Relaxation rate of a facilitated spin chain with additive rates

In equilibrium the sites of an infinite chain independently hold 0 or 1, with probabilities 1/3 and 2/3. Site i is redrawn at a rate equal to the number of the sets {i + 1, i + 2}, {i + 2, i + 3} and {i − 1, i + 1, i + 3} that hold only 1's. Bound the generator's gap Δ.

All bounds are rounded outwards (lower ones down, upper ones up). The percentage width comes from the printed bounds.

Minus the generator is H = Σhᵢ, where hᵢ = g(1 − average over site i), and the rate g depends on the context, which is written with a dot for that site. A site with 111 on its right is always mobile, so that string can spread to free any site, and only constants are invariant.

On 2 free sites (in parentheses) between fixed ones, the slowest blocks of H are
0(00,01)011 (and 4 more with this spectrum): [[2,−2], [−1,1]]/3, eigenvalues 0, 1
0(00,01,10,11)110: [[4,−2,−2,0], [−1,5,0,−4], [−1,0,3,−2], [0,−2,−1,3]]/3, characteristic polynomial x(x − 1)(3x² − 12x + 11), eigenvalues 0, 1, (6 − √3)/3, (6 + √3)/3
0(00,01,10,11)111: [[6,−4,−2,0], [−2,6,0,−4], [−1,0,7,−6], [0,−2,−3,5]]/3, characteristic polynomial x(9x³ − 72x² + 179x − 138), eigenvalues 0, 1.55, 2.51, 3.94
0(01,10,11)101 (and 1 more with this spectrum): [[2,0,−2], [0,2,−2], [−1,−1,2]]/3, eigenvalues 0, 2/3, 4/3
1(00,01,10,11)011: [[2,−2,0,0], [−1,3,0,−2], [0,0,2,−2], [0,−1,−1,2]]/3, characteristic polynomial x(x − 1)(3x² − 6x + 2), eigenvalues 0, (3 − √3)/3, 1, (3 + √3)/3
1(00,01,10,11)110: [[4,−2,−2,0], [−1,7,0,−6], [−1,0,3,−2], [0,−3,−1,4]]/3, characteristic polynomial x(x − 1)(3x² − 15x + 16), eigenvalues 0, 1, (15 − √33)/6, (15 + √33)/6

On 3 free sites, the slowest blocks of H are
0(000,001,010,011,100,101,110,111)110: [[4,−2,−2,0,0,0,0,0], [−1,7,0,−4,0,−2,0,0], [−1,0,3,−2,0,0,0,0], [0,−2,−1,7,0,0,0,−4], [0,0,0,0,4,−2,−2,0], [0,−1,0,0,−1,8,0,−6], [0,0,0,0,−1,0,3,−2], [0,0,0,−2,0,−3,−1,6]]/3, characteristic polynomial x(x − 1)(81x⁶ − 1053x⁵ + 5337x⁴ − 13461x³ + 17696x² − 11300x + 2620), eigenvalues 0, 0.510, 1, 1.49, 1.57, …
0(001,010,011,101,110,111)101: [[4,0,−2,−2,0,0], [0,2,−2,0,0,0], [−1,−1,6,0,0,−4], [−1,0,0,3,0,−2], [0,0,0,0,2,−2], [0,0,−2,−1,−1,4]]/3, characteristic polynomial x(3x − 2)(3x − 4)(9x³ − 45x² + 62x − 22), eigenvalues 0, 0.551, 2/3, 4/3, 1.51, …
0(010,011,100,101,110,111)011 (and 1 more with this spectrum): [[2,−2,0,0,0,0], [−1,3,0,0,0,−2], [0,0,2,−2,0,0], [0,0,−1,3,0,−2], [0,0,0,0,2,−2], [0,−1,0,−1,−1,3]]/3, characteristic polynomial x(3x − 1)(x − 1)(3x − 4)(9x² − 21x + 8), eigenvalues 0, 1/3, (7 − √17)/6, 1, 4/3, …

Upper bounds. A test function Σₓe^(ikx)uₓ gives Δ ≤ f/S, its Dirichlet form over its variance, per site. Below, [w] is 1 where the string w occurs and 0 elsewhere. For u = [000000] at k = 0, f sums probability × rate × |change|² over one direction of each move that contributes: 00000(1→0)011 8/19683 × 1/3 × 4; 00000(1→0)110 8/19683 × 1/3 × 1; 00000(1→0)111 16/19683 × 2/3 × 1; 10000(1→0)011 16/19683 × 1/3 × 1. S is the Fourier sum of the covariances at all distances, and both come from unrounded values. The best few distinct bounds from each length of string, with k the best multiple of π/2 or π/3 for each u:
u | mean | covariance at distance 0, 1, … | k | S | f | Δ ≤
[0] | 1/3 | 2/9 | 0 | 2/9 | 64/243 | 32/27
[00] | 1/9 | 8/81, 2/81 | 0 | 4/27 | 88/729 | 22/27
[10] | 2/9 | 14/81, −4/81 | π | 22/81 | 200/729 | 100/99
[000] | 1/27 | 26/729, 8/729, 2/729 | 0 | 46/729 | 88/2187 | 44/69
[100] | 2/27 | 50/729, −4/729, −4/729 | π/2 | 58/729 | 16/243 | 24/29
[0000] | 1/81 | 80/6561, 26/6561, 8/6561, 2/6561 | 0 | 152/6561 | 88/6561 | 11/19
[00000] | 1/243 | 242/59049, 80/59049, 26/59049, 8/59049, … | 0 | 158/19683 | 88/19683 | 44/79
[000000] | 1/729 | 0.00137, 0.000455, 80/531441, 26/531441, … | 0 | 1444/531441 | 88/59049 | 198/361
Optimizing u on 2, 3, 7, 9 sites (2, 4, 64, 256 parameters, 0.3 s) gives Δ ≤ 0.790, 0.564, 0.276, 0.238 at k = 0.

Lower bounds. Let εₘ be the least nonzero level of m consecutive terms with the worst fixed boundary. Terms more than 3 apart commute, so their products are ≥ 0, and ‖h‖ ≤ 3. Squaring the block and adding its translates, as Knabe did, then gives Δ ≥ (mεₘ − 3² × 3)/(m − 3), which no length below makes positive. More flexibly, a semidefinite program makes Σᵢⱼhᵢhⱼ/(m − |i − j|) − γΣhᵢ/m + Y⊗1 − 1⊗Y ≥ 0 on the block, where Y acts on the excited states of m − 1 terms, within each class of strings that they connect. Over all translates Y cancels and only distant products are missing, so H² ≥ γH and Δ ≥ γ.
m | largest matrix | εₘ ≥ | that boundary | unknowns in Y | γ | seconds
4 | 16 | 0.2995 | 0…011 | 197 | fails (≈ −0.21) | 0.07
5 | 32 | 0.2747 | 0…011 | 872 | fails (≈ −0.060) | 0.4
6 | 64 | 0.2555 | 0…011 | 3671 | 0.0612 | 11
7 | 128 | 0.2396 | 0…011 | – | not run | 0.07
8 | 256 | 0.2284 | 0…011 | – | not run | 0.2

What mattered at m = 6. Each version of that inequality is limited by a worst block state (uncertified), whose products at distance 0, 1, … add up to about the best γ, in units of its energy. With Y = 0 it has 17, 16, 27, 19, 13, 8% of its energy on successive terms, whereas Y forces equal shares.
version | % of its energy in the leading contexts | products by distance | γ
Y = 0 | 0·111: 35, 0·011: 28, 1·111: 23, 1·011: 6, the rest: 8 | 1.814, 0.079, −1.587, −0.814, 0.047, 0.016 | none
no products beyond distance 3 | 0·111: 24, 1·111: 22, 1·011: 17, 0·011: 15, the rest: 22 | 1.679, −0.117, −1.056, −0.634 | none
full | 0·111: 24, 1·111: 21, 1·011: 18, 0·011: 15, the rest: 22 | 1.6577, −0.0925, −0.9593, −0.6122, 0.0331, 0.0344 | 0.0612

So 0.0612 ≤ Δ ≤ 0.238, a width of 74% of the upper bound.